Bounds from the relative motion of a pair: 10 bosons in a 3D trap at coupling 0.6

In the 3D continuum and in oscillator units, 10 bosons have H = Σ (pᵢ² + rᵢ²)/2 + Σ 0.6/rᵢⱼ, with 45 pairs. Bound the lowest energy E.

Final and intermediate bounds are rounded outwards (lower ones down, upper ones up), with their coefficients rounded in the safe direction. Gaps come from the printed bounds.

1. Hall and Post's identity. Σ pᵢ² = ((Σ pᵢ)² + Σ (pᵢ − pⱼ)²)/10, and the same holds for positions. So H is the centre of mass, at 3/2, plus 1/5 of a sum over pairs of h = −∇² + r²/4 + 3/r.

2. The pair. If φu > 0 and Q = r(h − ε)(φu)/φ ≥ 0, then h ≥ ε at that angular momentum, by Barta's inequality. The polynomial u is the series solution of Q = 0, cut off and rounded down.
ε = 3.29, φ = exp(−0.205r²): Q = −ru″ − (2 − 0.82r²)u′ + (3 − 2.06r + 0.0819r³)u.
Then u = 1 + 1.5r gives Q ≥ 2.44r − 1.86r² + 0.0819r³ + 0.122r⁴ ≥ r(r − 2.042)²(0.58014 + 0.122r), term by term.
Hence E ≥ 3/2 + 9·3.29 = 31.11.

3. A tangent instead. 1/r is convex in r², so 1/r ≥ 3/(2d) − r²/(2d³) for any d > 0, which leaves a solvable oscillator. The sum of rᵢⱼ² is the particle number times the sum of squared distances from the centre of mass, so only the relative modes soften, to a frequency Ω. Here Ω² = 1 − 6/d³ and the constant is 40.5/d. Filling shells, the relative modes give at least (27/2)Ω. At and near the optimized d:
d = 1.9: Ω = √(1 − 6/1.9³) ≥ 0.3538 and E ≥ 3/2 + (27/2)·0.3538 + 40.5/1.9 ≥ 27.59
d = 2.2: Ω = √(1 − 6/2.2³) ≥ 0.6606 and E ≥ 3/2 + (27/2)·0.6606 + 40.5/2.2 ≥ 28.82
d = 2.7: Ω = √(1 − 6/2.7³) ≥ 0.8337 and E ≥ 3/2 + (27/2)·0.8337 + 40.5/2.7 ≥ 27.75

4. A trial state. With all 10 in exp(−r²/2), the relative motion has the oscillator energy 27/2, half of it kinetic, and Σ⟨1/rᵢⱼ⟩ = 45·√(2/π) ≤ 35.905.

5. The upper bound. Stretching only the relative coordinates by t gives ⟨H⟩ ≤ 3/2 + 27/(4t²) + 27t²/4 + 21.543/t. At t = 1.33, E ≤ 33.46.

Result: 31.11 ≤ E ≤ 33.46. Relative to the trial energy's rise above the free level, 33.46 − 15 = 18.46, the gaps are 12.7% (last polynomial) and 25.1% (tangent). The pair's numerical solution, which guided each ε, would raise 31.11 to 32.23 (uncertified).

Second case. 10 bosons have H = Σ (pᵢ² + rᵢ²)/2 + Σ 1/rᵢⱼ, with 45 pairs.

1. Hall and Post's identity. Σ pᵢ² = ((Σ pᵢ)² + Σ (pᵢ − pⱼ)²)/10, and the same holds for positions. So H is the centre of mass, at 3/2, plus 1/5 of a sum over pairs of h = −∇² + r²/4 + 5/r.

2. The pair.
ε = 4.13, φ = exp(−0.16r²): Q = −ru″ − (2 − 0.64r²)u′ + (5 − 3.17r + 0.1476r³)u.
Then u = 1 + 2.5r gives Q ≥ 9.33r − 6.33r² + 0.147r³ + 0.369r⁴ ≥ r(r − 2.263)²(1.8170 + 0.369r), term by term.
ε = 4.34, φ = exp(−0.23r²): Q = −ru″ − (2 − 0.92r²)u′ + (5 − 2.96r + 0.0384r³)u.
Then u = 1 + 2.5r + 1.59r² gives Q ≥ 2.85r² − 1.743r³ + 0.096r⁴ + 0.06105r⁵ ≥ r²(r − 2.61)²(0.4146 + 0.06105r), term by term.
The first polynomial gives E ≥ 3/2 + 9·4.13 = 38.67, and the last E ≥ 3/2 + 9·4.34 = 40.56.

3. A tangent instead. Here Ω² = 1 − 10/d³ and the constant is 67.5/d. Filling shells, the relative modes give at least (27/2)Ω. At and near the optimized d:
d = 2.2: Ω = √(1 − 10/2.2³) ≥ 0.2466 and E ≥ 3/2 + (27/2)·0.2466 + 67.5/2.2 ≥ 35.51
d = 2.4: Ω = √(1 − 10/2.4³) ≥ 0.5259 and E ≥ 3/2 + (27/2)·0.5259 + 67.5/2.4 ≥ 36.72
d = 3: Ω = √(1 − 10/3³) ≥ 0.7934 and E ≥ 3/2 + (27/2)·0.7934 + 67.5/3 ≥ 34.71

4. A trial state. As in the last case.

5. The upper bound. Stretching only the relative coordinates by t gives ⟨H⟩ ≤ 3/2 + 27/(4t²) + 27t²/4 + 35.905/t. At t = 1.5, E ≤ 43.63.

Result: 40.56 ≤ E ≤ 43.63. Relative to the trial energy's rise above the free level, 43.63 − 15 = 28.63, the gaps are 17.3% (first polynomial), 10.7% (last polynomial) and 24.1% (tangent). The pair's numerical solution would raise 40.56 to 41.05 (uncertified).

Third case. 10 bosons have H = Σ (pᵢ² + rᵢ²)/2 + Σ 1.4/rᵢⱼ, with 45 pairs.

1. Hall and Post's identity. Σ pᵢ² = ((Σ pᵢ)² + Σ (pᵢ − pⱼ)²)/10, and the same holds for positions. So H is the centre of mass, at 3/2, plus 1/5 of a sum over pairs of h = −∇² + r²/4 + 7/r.

2. The pair.
ε = 4.9, φ = exp(−0.14r²): Q = −ru″ − (2 − 0.56r²)u′ + (7 − 4.06r + 0.1716r³)u.
Then u = 1 + 3.5r gives Q ≥ 20.4r − 12.3r² + 0.171r³ + 0.600r⁴ ≥ r(r − 2.521)²(3.1962 + 0.600r), term by term.
ε = 5.14, φ = exp(−0.205r²): Q = −ru″ − (2 − 0.82r²)u′ + (7 − 3.91r + 0.0819r³)u.
Then u = 1 + 3.5r + 3.43r² gives Q ≥ 0.01r + 13.19r² − 7.705r³ + 0.2866r⁴ + 0.2809r⁵ ≥ r²(r − 2.703)²(1.8051 + 0.2809r), term by term.
ε = 5.239, φ = exp(−0.24r²): Q = −ru″ − (2 − 0.96r²)u′ + (7 − 3.799r + 0.0196r³)u.
Then u = 1 + 3.5r + 3.450r² + 1.184r³ gives Q ≥ 0.001r + 0.0055r² + 1.8250r³ − 1.0195r⁴ + 0.06762r⁵ + 0.023206r⁶ ≥ r³(r − 2.977)²(0.20578 + 0.023206r), term by term.
The first polynomial gives E ≥ 3/2 + 9·4.9 = 45.6, and the last E ≥ 3/2 + 9·5.239 ≥ 48.65.

3. A tangent instead. Here Ω² = 1 − 14/d³ and the constant is 94.5/d. Filling shells, the relative modes give at least (27/2)Ω. At and near the optimized d:
d = 2.6: Ω = √(1 − 14/2.6³) ≥ 0.4510 and E ≥ 3/2 + (27/2)·0.4510 + 94.5/2.6 ≥ 43.93
d = 3.2: Ω = √(1 − 14/3.2³) ≥ 0.7568 and E ≥ 3/2 + (27/2)·0.7568 + 94.5/3.2 ≥ 41.24

4. A trial state. As in the last case.

5. The upper bound. Stretching only the relative coordinates by t gives ⟨H⟩ ≤ 3/2 + 27/(4t²) + 27t²/4 + 50.267/t. At t = 1.63, E ≤ 52.82.

Result: 48.65 ≤ E ≤ 52.82. Relative to the trial energy's rise above the free level, 52.82 − 15 = 37.82, the gaps are 19.1% (first polynomial), 11.0% (last polynomial) and 23.5% (tangent). The pair's numerical solution would raise 48.65 to 48.84 (uncertified).